Ten strictly correlated electrons in a dome-shaped dot with a Gaussian core

In the continuous plane, ten electrons have a density ρ that is the sum of a part ∝ exp(−r²), holding 6, and a part ∝ (1 − r²/36) for r < 6, holding 4. Pairs at distance d repel with w = exp(−d/2)/d. V is the least mean repulsion of any plan, a joint distribution of the 10 positions with density ρ.

Bounds on V are rounded outwards (lower ones down, upper ones up), and percentages come from the printed numbers unless stated otherwise.

A first bound uses only ∫r²ρ = 6·1 + 4·12 = 54. As Σ_{i<j} d² = 10Σ|r_i|² − |Σr_i|², the mean d² of the 45 pairs is at most (2/9)·54 = 12, and since w is falling and convex in d², V is at least 45 times w at that d²: V ≥ 2.29.

Upper bounds. The mean number N(r) within r is 1, 2, … at r = 0.418, 0.620, 0.804, 0.998, 1.23, 1.56, 2.24, 3.25, 4.24. Cut ρ into 2000 thin annuli of equal weight, deal them into 200 equally likely configurations, optimize each one's angles and rotate it at random. Placing electrons at N(r) = t, 1 + t, 2 + t, … for 0 < t < 1 gives V ≤ 9.8091, the zigzag t, 2 − t, 2 + t, 4 − t, 4 + t, … gives 9.7134, and annealing the deal gives 9.6802 (19 s).

Lower bounds. Suppose w ≥ g = u(r) + u(r′) + Σ_{l≤L} K_l(r, r′) cos lθ at all radii and mutual angles θ, where each kernel K_l is positive semidefinite. Summed over all pairs and self-pairs, its term is a sum of squared multipole moments, which average at least those of ρ (zero for l > 0). So V ≥ 9∫ρu + ½∬ρρK₀ − ½Σ∫ρK_l(r, r). A semidefinite program finds g in 18 radial splines, and interval arithmetic checks it everywhere, lowering it slightly where needed. Gaps to the best plan are relative to its repulsion:
L | unknowns | V ≥ | gap | time | g at r = r′ = 1.2
0 | 171 | 6.1511 | 36% | 6 s | 0.126
1 | 342 | 8.7554 | 9.6% | 7 s | 0.243 + 0.157 cos θ
2 | 513 | 9.4968 | 1.9% | 7 s | 0.319 + 0.262 cos θ + 0.069 cos 2θ
3 | 684 | 9.6532 | 0.28% | 8 s | 0.362 + 0.329 cos θ + 0.114 cos 2θ + 0.028 cos 3θ
4 | 855 | 9.6572 | 0.24% | 10 s | 0.369 + 0.340 cos θ + 0.122 cos 2θ + 0.033 cos 3θ + 0.003 cos 4θ
6 | 1197 | 9.6597 | 0.21% | 13 s | 0.367 + 0.338 cos θ + 0.120 cos 2θ + 0.032 cos 3θ + 0.003 cos 4θ + 0.001 cos 5θ
8 | 1539 | 9.6616 | 0.19% | 18 s | 0.368 + 0.339 cos θ + 0.119 cos 2θ + 0.033 cos 3θ + 0.002 cos 4θ + 0.001 cos 5θ + 0.002 cos 7θ
12 | 2223 | 9.6619 | 0.19% | 31 s | 0.367 + 0.338 cos θ + 0.118 cos 2θ + 0.033 cos 3θ + 0.002 cos 4θ + 0.001 cos 5θ + 0.001 cos 7θ
Terms of g under 0.0005 in size are left out.

So 9.6619 ≤ V ≤ 9.6802. What follows is uncertified. In the best plan, multipole fluctuations account for 18% of the unrounded gap (l = 1), 8% (l = 2), 3% (l = 3) and 6% (l = 4). The rest is any other l, w − g on the plan's pairs, and discretization.

The bound's derivative approximates the Kantorovich potential v = δV/δρ; a trap −v would balance the repulsion. The last three columns are averages over the best plan, for an electron at r and for the count within r:
r | N(r) | ρ | v − v(5.3) | outward force | distance to nearest neighbour | count's variance
0.18 | 0.20 | 1.9 | 4.84 | 1.2 | 0.80 | 0.16
0.32 | 0.61 | 1.8 | 4.63 | 1.9 | 0.78 | 0.24
0.54 | 1.58 | 1.5 | 4.13 | 2.6 | 0.81 | 0.33
0.72 | 2.54 | 1.2 | 3.64 | 2.8 | 0.83 | 0.41
0.9 | 3.51 | 0.92 | 3.15 | 2.7 | 0.89 | 0.26
1.1 | 4.48 | 0.64 | 2.64 | 2.3 | 0.97 | 0.59
1.4 | 5.58 | 0.34 | 2.01 | 1.8 | 1.1 | 0.31
1.8 | 6.45 | 0.14 | 1.39 | 1.3 | 1.4 | 0.26
2.7 | 7.45 | 0.058 | 0.617 | 0.56 | 2.0 | 0.32
3.7 | 8.46 | 0.044 | 0.237 | 0.25 | 2.8 | 0.36
4.7 | 9.40 | 0.027 | 0.0600 | 0.12 | 3.7 | 0.31
5.3 | 9.81 | 0.016 | 0 | 0.081 | 4.3 | 0.16

How closely the rounded series for g follow w at r = r′ = 1.2 (rounded and not yet lowered, they can slightly exceed it):
θ | w | L = 1 | L = 2 | L = 4 | L = 12
15° | 2.729 | 0.395 | 0.632 | 0.828 | 0.820
30° | 1.180 | 0.379 | 0.580 | 0.723 | 0.716
45° | 0.688 | 0.354 | 0.504 | 0.583 | 0.581
60° | 0.457 | 0.322 | 0.416 | 0.444 | 0.444
75° | 0.330 | 0.284 | 0.327 | 0.330 | 0.330
90° | 0.252 | 0.243 | 0.250 | 0.250 | 0.251
105° | 0.203 | 0.202 | 0.191 | 0.200 | 0.202
120° | 0.170 | 0.165 | 0.154 | 0.170 | 0.170
150° | 0.135 | 0.107 | 0.127 | 0.134 | 0.134
180° | 0.125 | 0.086 | 0.126 | 0.121 | 0.114

Each program's dual is a relaxed pair distribution. In any plan 10 + 2⟨Σ_{i<j} cos lθ⟩ is a mean square, but these distributions need to keep it nonnegative only for l ≤ L:
l | L = 1 | L = 2 | L = 4 | L = 12 | plan
1 | 0.2 | 0.3 | 0.8 | 0.7 | 0.5
2 | −71 | 0.6 | 0.8 | 0.7 | 0.8
3 | 32 | −49 | 1.9 | 2.7 | 2.7
4 | 74 | 44 | 10 | 8 | 11
5 | −21 | −5 | 26 | 25 | 26
6 | −30 | 39 | 4 | 10 | 9

Some of the plan's configurations, as radii and angles from the outermost, with their repulsion before rounding:
4.0 at 0°, 3.3 at 94°, 3.2 at 267°, 2.4 at 181°, 1.0 at 36°, 1.0 at 325°, 0.85 at 106°, 0.83 at 255°, 0.68 at 180°, 0.13 at 3°: repulsion 9.65
4.5 at 0°, 3.5 at 103°, 3.1 at 264°, 2.0 at 184°, 1.2 at 38°, 1.1 at 327°, 0.86 at 106°, 0.77 at 259°, 0.56 at 180°, 0.22 at 10°: repulsion 9.67
4.9 at 0°, 3.6 at 115°, 2.9 at 266°, 1.7 at 191°, 1.4 at 41°, 1.2 at 330°, 0.91 at 107°, 0.71 at 263°, 0.49 at 179°, 0.29 at 19°: repulsion 9.67
5.1 at 0°, 4.4 at 149°, 2.2 at 287°, 1.6 at 213°, 1.5 at 44°, 1.3 at 114°, 0.89 at 340°, 0.57 at 172°, 0.54 at 265°, 0.35 at 57°: repulsion 9.72
5.6 at 0°, 3.9 at 149°, 2.5 at 279°, 1.7 at 53°, 1.4 at 210°, 1.1 at 343°, 1.1 at 119°, 0.59 at 278°, 0.42 at 177°, 0.40 at 42°: repulsion 9.65